Pairing of 24 active spin-½ fermions in an evenly spaced ladder of 6-fold levels: quasi-spin bounds

The model keeps six levels at ε = 0, 1, 2, 3, 4, 5 (in model units), with room for Ω = 3, 3, 3, 3, 3, 3 time-reversed pairs. All 24 spin-½ fermions are paired (seniority 0). With p_j pairs in level j, and S₊ = Σ S_j₊ creating a pair in any state,
H = 2 p₂ + 4 p₃ + 6 p₄ + 8 p₅ + 10 p₆ − G S₊S₋, G = 0.8.
Bound the lowest energy E in this sector.

Bounds are rounded outwards (lower ones down, upper ones up), and the terms that go into them to the safe side. Gaps come from the printed numbers, unless stated otherwise.

The levels are quasi-spins 3/2, 3/2, 3/2, 3/2, 3/2, 3/2, with S_j₊S_j₋ = p_j(Ω_j − p_j + 1). The Fermi sea p = (3, 3, 3, 3, 0, 0) gives E ≤ 36 − 0.8·(3·1 + 3·1 + 3·1 + 3·1) = 26.4. The total quasi-spin is ≤ 9, so its Casimir gives S₊S₋ ≤ 12·7 = 84 and E ≥ 36 − 0.8·84 = −31.2. The state φ that attains 84 fills each level to 2/3, and has energy (2/3)·90 − 67.2 ≤ −7.2.

Pair vibrations (RPA). Close the lowest four levels, with twelve pairs and energy 36. Let b = S_j₋/√Ω_j above and S_j₊/√Ω_j below. Then b†b is at most the number of excitations and [b, b†] ≤ 1, so Bogoliubov's sum of squares for true bosons, if stable, still bounds H from below. Give the bosons the coupling 0.11, and bound the other 0.69 of G by the Casimir. The modes solve
3/z + 3/(z − 2) + 3/(z − 4) + 3/(z − 6) + 3/(8 − z) + 3/(10 − z) = 1/0.11.
At z = 6.92 the left side is at most 0.434 + 0.610 + 1.028 + 3.261 + 2.778 + 0.975 < 1/0.11, so this chemical potential is stable, and the roots below that are ≤ 0.27, 2.32, 4.4 and 6.92. Their shifts from the closed levels give the zero-point energy, so E ≥ 36 − (0.27 − 0) − (2.32 − 2) − (4.4 − 4) − (6.92 − 6) − 0.69·84 ≥ −23.9.

Schur complement. The state φ draws 12 of 18 places without replacement, so its energy variance is (12·6/17)·[660/18 − (90/18)²] ≤ 49.42. Orthogonal to φ the quasi-spin is ≤ 8, so S₊S₋ ≤ 11·6 and H ≥ 36 − 0.8·66 = −16.8. The lower root of (−7.2 − E)(−16.8 − E) = 49.42 gives E ≥ −20.6.

Two-level pieces. Write H as a sum of five pieces, each with one step of the spectrum and a share of G, so that E is at least the sum of their minima. With q pairs above level k, a piece is tridiagonal in q, for two quasi-spins that Perron–Frobenius makes maximal.
k | piece | quasi-spins | q | lowest ≥
1 | 2 q − 0.096 S₊S₋ | 3/2, 15/2 | 9 to 12 | 10.99
2 | 2 q − 0.16 S₊S₋ | 3, 6 | 6 to 12 | 1.39
3 | 2 q − 0.192 S₊S₋ | 9/2, 9/2 | 3 to 9 | −5.34
4 | 2 q − 0.192 S₊S₋ | 6, 3 | 0 to 6 | −9.29
5 | 2 q − 0.16 S₊S₋ | 15/2, 3/2 | 0 to 3 | −10.36
Piece 1 has diagonal (11.664, 13.856, 16.432, 19.392) and off-diagonal −0.096·(√180, √220, 12). Shifted by −10.99, its pivots are 0.674, 0.405, 0.433, 5.3 > 0.
Piece 2 has diagonal (4.32, 5.68, 7.68, 10.32, 13.6, 17.52, 22.08) and off-diagonal −0.16·(√252, 20, √432, √360, √220, √72). Shifted by −1.39, its pivots are 2.93, 2.09, 1.39, 0.953, 2.54, 13.9, 21 > 0.
Piece 5 has diagonal (−7.68, −7.28, −6.24, −4.56) and off-diagonal −0.16·(12, √220, √180). Shifted by 10.36, its pivots are 2.68, 1.70, 0.816, 0.15 > 0.
Summing all five, E ≥ −12.61.

Barta. No off-diagonal element of H is positive, so E is at least the least local energy Hψ/ψ of any ψ > 0. With the amplitude Π x_j^p_j on each placement of the 12 pairs, Hψ/ψ = Σ 2ε_j p_j − G[12 + (Σ p_j/x_j)(Σ (Ω_j − p_j) x_j)]. For x = 1, 0.907, 0.802, 0.708, 0.599, 0.514, the five lowest of the 336 fillings p and the highest are
(3, 0, 0, 3, 3, 3): 72 − 0.8·(12 + 18.083·5.127) ≥ −11.77
(3, 0, 3, 0, 3, 3): 66 − 0.8·(12 + 17.586·4.845) ≥ −11.77
(3, 3, 0, 0, 3, 3): 60 − 0.8·(12 + 17.153·4.53) ≥ −11.77
(3, 3, 3, 3, 0, 0): 36 − 0.8·(12 + 14.2856·3.339) ≥ −11.76
(3, 3, 3, 0, 3, 0): 42 − 0.8·(12 + 15.057·3.666) ≥ −11.76
(0, 3, 3, 3, 3, 0): 60 − 0.8·(12 + 16.294·4.542) ≥ −8.81
So E ≥ −11.77.

The projected BCS state (S₁₊ + 0.88 S₂₊ + 0.78 S₃₊ + 0.67 S₄₊ + 0.58 S₅₊ + 0.5 S₆₊)¹²|0⟩/12! has a squared norm of about 9.42, the t¹² coefficient of (1 + t)³ (1 + 0.7744 t)³ (1 + 0.6084 t)³ (1 + 0.4489 t)³ (1 + 0.3364 t)³ (1 + 0.25 t)³. It has ⟨p⟩ ≈ 2.43, 2.29, 2.15, 1.94, 1.72, 1.48 and, from unrounded values, Σ 2ε_j⟨p_j⟩ ≤ 53.3315 and ⟨S₊S₋⟩ ≥ 79.8973, so E ≤ 53.3315 − 0.8·79.8973 ≤ −10.586. Barta's least and greatest local energies Hψ/ψ for a converged ψ > 0 (336 components, 30 ms) give −10.590 ≤ E ≤ −10.589, with ⟨p⟩ ≈ 2.43, 2.30, 2.14, 1.94, 1.72, 1.48. That upper bound is a gain of 36.989 on the sea, of which this projected state misses 0.0081%.

The column G = 0.8 gives the gap from each lower bound above to −10.589, as a share of that gain. The other two use their own gains, and retuned, unrounded bounds.
method | G = 0.2 | G = 0.8 | G = 3.2 | time
Casimir | 623% | 56% | 11% | <1 ms
bosons | 254% | 36% | 7.6% | 0.2 s
Schur | 552% | 27% | 0.27% | <1 ms
two-level pieces | 131% | 5.5% | 0.26% | 0.1 s
Barta | 85% | 3.2% | 0.15% | 40 ms